Two strictly correlated electrons in an exponential dot

In the continuous plane, two electrons have a density ρ ∝ exp(−2r). Pairs at distance d repel with w = 1/d − 1/√(d² + 4). V is the least mean repulsion of any plan, a joint distribution of the two positions with density ρ.

Bounds on the repulsion are rounded outwards (lower ones down, upper ones up). Gaps come from the printed numbers.

The distance is at most r₁ + r₂, with equality on opposite sides of the centre. Its mean is therefore at most ∫rρ = 2, and as w is falling and convex, V ≥ w(∫rρ) ≥ 0.146. Convexity also makes it best to match small radii with large ones, since swapping partners brings two distances closer together whenever one pair has both larger radii. With N(r) the mean number within r, the optimal plan has N(r₁) = t and N(r₂) = 2 − t, for t uniform in (0, 1). The two radii meet at r = 0.839.

To bound its energy, cut t into K equal slices. Since w is convex, a pair's mean repulsion in a slice is at least w at its mean distance (Jensen), and at most the chord of w there, drawn across all distances that the positions' ranges allow (w at the least, if they are unbounded). For K = 5, with the chords from unrounded radii:
t | inner radius | outer radius | mean distance | repulsion ≥ | ≤
0 to 0.2 | 0 to 0.266 | 1.94 to ∞ | 0.169 + 2.55 | 0.071 | 0.156
0.2 to 0.4 | 0.266 to 0.412 | 1.50 to 1.94 | 0.341 + 1.70 | 0.140 | 0.150
0.4 to 0.6 | 0.412 to 0.549 | 1.22 to 1.50 | 0.481 + 1.35 | 0.177 | 0.184
0.6 to 0.8 | 0.549 to 0.688 | 1.01 to 1.22 | 0.618 + 1.11 | 0.200 | 0.206
0.8 to 1 | 0.688 to 0.839 | 0.839 to 1.01 | 0.762 + 0.923 | 0.211 | 0.217

Averaging over the slices, with the last upper bound standing for V in gap/V:
K | V ≥ | V ≤ | gap/V | time
1 | 0.146 | 0.731 | 361% | <0.01 s
2 | 0.155 | 0.283 | 79% | <0.01 s
5 | 0.1598 | 0.1826 | 14% | <0.01 s
20 | 0.16167 | 0.16362 | 1.2% | 0.02 s
100 | 0.161866 | 0.162006 | 0.086% | 0.08 s
500 | 0.1618828 | 0.1618949 | 0.0075% | 0.3 s

The dual certificate is the Kantorovich potential u, with u′(r) = w′(r + f), where f is the partner's radius, and u(∞) = 0. Then u(r₁) + u(r₂) − w(d) is greatest on the plan, where it equals 0.491, so V = ∫ρu − 0.491. Uncertified values:
r | N(r) | f | w(r + f) | u(r) | u(f)
0.052 | 0.010 | 3.71 | 0.031 | 0.490 | 0.032
0.12 | 0.049 | 2.80 | 0.060 | 0.488 | 0.063
0.22 | 0.145 | 2.14 | 0.100 | 0.480 | 0.111
0.34 | 0.298 | 1.69 | 0.142 | 0.465 | 0.167
0.45 | 0.455 | 1.41 | 0.171 | 0.445 | 0.217
0.55 | 0.602 | 1.22 | 0.191 | 0.424 | 0.258
0.65 | 0.746 | 1.063 | 0.204 | 0.400 | 0.295
0.76 | 0.898 | 0.924 | 0.211 | 0.372 | 0.330
0.88 | 1.050 | 0.800 | 0.212 | 0.341 | 0.362
1.1 | 1.291 | 0.624 | 0.201 | 0.285 | 0.407
1.5 | 1.602 | 0.411 | 0.162 | 0.200 | 0.453
2.1 | 1.844 | 0.229 | 0.104 | 0.115 | 0.479